Free energy of a spin-1/2 Heisenberg cluster on a ring of 7

Quantum spins a, b, c, d, e, f, g of size 1/2 have H = ΣJ S·S′ = a·b + b·c + c·d + d·e + e·f + f·g − a·g. With ħ and Boltzmann's constant 1, bound F = −T ln Z at T = 1/2.

Bounds are rounded outwards (lower ones down, upper ones up), and the gaps between them come from the printed numbers.

There are 2⁷ = 128 states. With X = S(S + 1) = 3/4, the means mₙ of Hⁿ over them are m₁ = 0, m₂ = ΣJ²XX′/3 = (6×(3/4)² + (3/4)²)/3 = 21/16 and, with no triangles, m₃ = −ΣJ³XX′/6 = −(6×(3/4)² − (3/4)²)/6 = −15/32. Exact integer traces give the next ones as 1113/256, −1125/256, 87789/4096, −305025/8192.

Adding angular momenta, b·(a + c) ≥ −1, −a·g ≥ −1/4, d·(c + e) ≥ −1 and f·(e + g) ≥ −1, so H ≥ −13/4. Likewise b·(a + c) ≤ 1/2, −a·g ≤ 3/4, d·(c + e) ≤ 1/2 and f·(e + g) ≤ 1/2, so H ≤ 9/4.

Z/128 is the mean over the spectrum of φ(x) = exp(−2x), whose derivatives alternate in sign. A Gauss, Radau or Lobatto rule replaces the spectrum by a few weighted nodes with the same first K moments. It fixes none, one or both of those two ends as nodes, and the others are the roots of an orthogonal polynomial. By Hermite's remainder it overestimates Z if it has a node at −13/4, and otherwise underestimates it.
K = 2: Radau gives (21/190) φ(−13/4) + (169/190) φ(21/52) ≈ 73.52 + 0.40, so F ≥ −4.578.
   Radau gives (27/34) φ(−7/12) + (7/34) φ(9/4) ≈ 2.550 + 0.002, so F ≤ −2.894.
K = 3: Lobatto gives (255/4378) φ(−13/4) + 0.8072 φ(−9/64) + (151/1122) φ(9/4) ≈ 38.74 + 1.07 + 0.001, so F ≥ −4.269.
   Gauss, from the roots of 112x² + 40x − 147, gives 0.4230 φ((−5 − √1054)/28) + 0.5770 φ((−5 + √1054)/28) ≈ 6.145 + 0.081, so F ≤ −3.340.
K = 4: Radau, from the roots of 7248x² − 2864x − 7311, gives 0.028032 φ(−13/4) + 0.5353 φ(−0.8260) + 0.4367 φ(1.221) ≈ 18.65 + 2.79 + 0.04, so F ≥ −3.960.
   Radau, from the roots of 1360x² + 1744x − 1051, gives 0.267687 φ(−1.72925) + 0.6571 φ(0.4469) + (367/4879) φ(9/4) ≈ 8.504 + 0.269 + 0.001, so F ≤ −3.511.
K = 5: Lobatto, from the roots of 61168x² + 28144x − 54343, gives 0.01821 φ(−13/4) + 0.3851 φ(−1.200) + 0.5439 φ(0.7402) + 0.05282 φ(9/4) ≈ 12.11 + 4.25 + 0.12 + 0.0006, so F ≥ −3.828.
   Gauss, from the roots of 5872x³ + 5320x² − 17551x − 4230, gives 0.14127 φ(−2.1436) + 0.5641 φ(−0.2291) + 0.2946 φ(1.467) ≈ 10.28 + 0.89 + 0.02, so F ≤ −3.633.
K = 6: Radau, from the roots of x³ − 0.095001x² − 2.5934x + 0.28933, gives 0.01143 φ(−13/4) + 0.2343 φ(−1.618) + 0.5314 φ(0.1116) + 0.2229 φ(1.602) ≈ 7.60 + 5.96 + 0.43 + 0.01, so F ≥ −3.746.
   Radau, from the roots of x³ + 1.9472x² − 1.6538x − 1.5250, gives 0.091383 φ(−2.3733) + 0.4658 φ(−0.6164) + 0.4077 φ(1.042) + 0.03512 φ(9/4) ≈ 10.53 + 1.60 + 0.05 + 0.0004, so F ≤ −3.675.

Twenty traces took <0.01 s. Gaps are relative to −T ln 128 − F, which is 1.28 at the last row's midpoint, and some odd K are skipped.
K | F ≥ | F ≤ | gap
6 | −3.746 | −3.675 | 5.5%
7 | −3.724 | −3.700 | 1.9%
8 | −3.7131 | −3.7065 | 0.52%
9 | −3.7109 | −3.7091 | 0.14%
10 | −3.70986 | −3.70950 | 0.028%
12 | −3.709653 | −3.709641 | 0.00094%
14 | −3.70964514 | −3.70964497 | 1.3×10⁻⁵%
For the lower bound at K = 6, the bond-by-bond floor −19/4 gives −3.913, and the floor −2.98 from a certified diagonalization gives −3.727.

The susceptibility has χT = tr M²e^(−H/T)/Z, with M = ΣSᶻ. The same rules bound that trace, on the spectrum weighted by M², and it is divided by the opposite bound on Z. The mean of M² over all states is ΣX/3 = 7/4, that of M²H is (2/9)ΣJXX′ = 5/8, and higher powers of H give 131/64, 73/64, 5327/1024, 3835/2048. With K = 12:
T | F ≥ | F ≤ | χT ≥ | χT ≤
2 | −10.047 | −10.046 | 1.418 | 1.419
1 | −5.543 | −5.542 | 1.097 | 1.098
1/2 | −3.710 | −3.709 | 0.652 | 0.653
1/4 | −3.186 | −3.183 | 0.328 | 0.338
1/8 | −3.10 | −3.06 | 0.16 | 0.46